The ground-state spin of Fe₆Cu₂ as a polyhedron of 4 triangles, 2 quadrilaterals and 1 hexagon

Sites 1, 2, 3, 6, 7, 8 are Fe³⁺ (s = 5/2); sites 4, 5 are Cu²⁺ (s = 1/2). H = Σ J Sᵢ·Sⱼ over 13 bonds (model values, cm⁻¹):
J = 60 on 2–4, 4–5, 5–7
J = 40 on 1–4, 3–4, 5–6, 5–8
J = 20 on 1–2, 1–8, 2–3, 3–6, 6–7, 7–8
Without diagonalizing, which total spin from 0 to 16 has the least energy E(S)? M is the total Sᶻ.

Bounds are rounded outwards (lower ones down, upper ones up) unless marked “about”. Differences and the percentage come from the printed bounds.

Lieb–Mattis fails on the loop 1–2–4–1, with its 3 antiferromagnetic bonds. A best collinear state turns 2, 4, 6, 8 down and frustrates 2–4, 5–7, for an energy −1115 + 2×150 = −815 and |M| = 0.

S(A) sums the spins on the sites A, and a ⊗ b → c gives the sizes of two spins and of their sum. In a coupled state Sᵢ acts as gᵢS(A) (projection theorem), with g = 1 at first. Joining A to B adds the energy K times the product S(A)·S(B), where K = Σ J gᵢgⱼ over the bonds between them:
  Align S(1,3) to 5: g = 1/2.
  Align S(6,8) to 5: g = 1/2.
  S(1,3) with S₂, 5 ⊗ 5/2 → 5/2: product (8.75 − 30 − 8.75)/2 = −15, K = 2×20×(1/2) = 20, energy −300; g scales by (30 − 15)/8.75 = 12/7 and −5/7.
  S(1,2,3) with S₅, 5/2 ⊗ 1/2 → 3: product (12 − 8.75 − 0.75)/2 = 1.25, K = 0, energy 0; g scales by (8.75 + 1.25)/12 = 5/6 and 1/6.
  S(6,8) with S₇, 5 ⊗ 5/2 → 5/2: product (8.75 − 30 − 8.75)/2 = −15, K = 2×20×(1/2) = 20, energy −300; g scales by (30 − 15)/8.75 = 12/7 and −5/7.
  S(1,2,3,5) with S(6,7,8), 3 ⊗ 5/2 → 1/2: product (0.75 − 12 − 8.75)/2 = −10, K = 2×20×(5/7)×(6/7) + 2×40×(1/6)×(6/7) + 60×(−5/7)×(1/6) = 1410/49, energy −14100/49; g scales by (12 − 10)/0.75 = 8/3 and −5/3.
  S(1,2,3,5,6,7,8) with S₄, 1/2 ⊗ 1/2 → 0: product (0 − 0.75 − 0.75)/2 = −0.75, K = 2×40×(40/21) + 60×(−100/63) + 60×(4/9) = 1760/21, energy −440/7.
So min E ≤ −2×300 − 14100/49 − 440/7 = −46580/49, with S = 0. A matrix-product state certifies E(0) ≤ −977.48. Any sector with a lower bound above that is out.

Split H − 100M into solvable pieces, whose minima add up to a lower bound. M′ is a piece's own M:
  20 S₁·S₈ − 50M′ is least at 5/2 ⊗ 5/2 → 2: 20×(−5.75) − 50×2 = −215; likewise S₃·S₆
  5 S₄·S(1,5) is least at 1/2 ⊗ 3 → 5/2: 5×(−2) = −10; likewise S₄·S(3,5), S₅·S(4,6) and S₅·S(4,8)
  5 S₄·S(2,5) is least at 1/2 ⊗ 3 → 5/2: 5×(−2) = −10; likewise S₅·S(4,7)
  15 S₄·S(1,2,3,5) is least at 1/2 ⊗ 8 → 15/2: 15×(−4.5) = −67.5; likewise S₅·S(4,6,7,8)
  10 S(1,2,4)² − 50M′ is least at spin 3/2: 10×3.75 − 50×(3/2) = −37.5; likewise S(2,3,4)², S(5,6,7)² and S(5,7,8)²
Bonds in several pieces get their full J: 20 + 15 + 5 = 40 on 1–4; 2×20 + 15 + 5 = 60 on 2–4; 2×15 + 6×5 = 60 on 4–5 (and bonds equivalent by symmetry). The pieces' fields total 2×50 = 100 on every site. Subtract the squares' s(s+1) terms, 730. The sum is −2×215 − 4×10 − 2×10 − 2×67.5 − 4×37.5 − 730 = −1505, so at M = S, E(S) ≥ −1505 + 100S. That reaches −977.48 at S ≈ 5.28, and excludes S ≥ 6.

A moment bound minimizes ⟨H⟩ requiring only ⟨O†O⟩ ≥ 0 for spin polynomials O of a given degree (at degree 3, scalars and vectors on connected sites), and that S² acts as S(S+1) in the moments used. Optimality adds two facts about a sector's lowest state: ⟨[H, Sᵢ·Sⱼ×Sₖ]⟩ = 0, and ⟨[O, [H, O]]⟩ ≥ 0 for O = Σ c Sᵢ·Sⱼ. Certified bounds on E(S) (costs are for S = 0), with a dash where one wasn't run:
S | multiplets | degree 1 (11 moments, <0.1 s) ≥ | degree 2 (117, <0.1 s) ≥ | + optimality (117, 0.2 s) ≥ | + degree 3 (497, 0.7 s) ≥ | trial ≤
0 | 426 | −1214.17 | −982.93 | −980.77 | −977.56 | −977.48
1 | 1216 | −1203.58 | −972.84 | −970.38 | −965.81 | −965.33
2 | 1840 | −1182.41 | −950.58 | – | – | –
3 | 2234 | −1150.64 | −915.49 | – | – | –
4 | 2374 | −1108.26 | −867.30 | – | – | –
5 | 2276 | −1053.28 | −805.86 | – | – | –
The spins not listed are already excluded.

Degree 1 removes none; degree 2 removes S = 1 to 5. E(0) is enclosed to 0.08 cm⁻¹ (0.0082% of 977.48). So the ground state has S = 0, as the collinear state suggests. The lowest level of another spin lies between −965.81 + 977.48 = 11.67 and −965.33 + 977.56 = 12.23 cm⁻¹ higher. In H − hM, no higher spin crosses before h = 11.67 cm⁻¹, about 12 T at g = 2 (0.9337 cm⁻¹ per tesla).

Uncertified, symmetrized ⟨Sᵢ·Sⱼ⟩ at S = 0 in the last relaxation (trial state in brackets), for one bond of each symmetry class: −7.16 (−7.16) on 1–2, −1.18 (−1.18) on 1–4, −7.21 (−7.21) on 1–8, 0.83 (0.83) on 2–4, −0.46 (−0.46) on 4–5.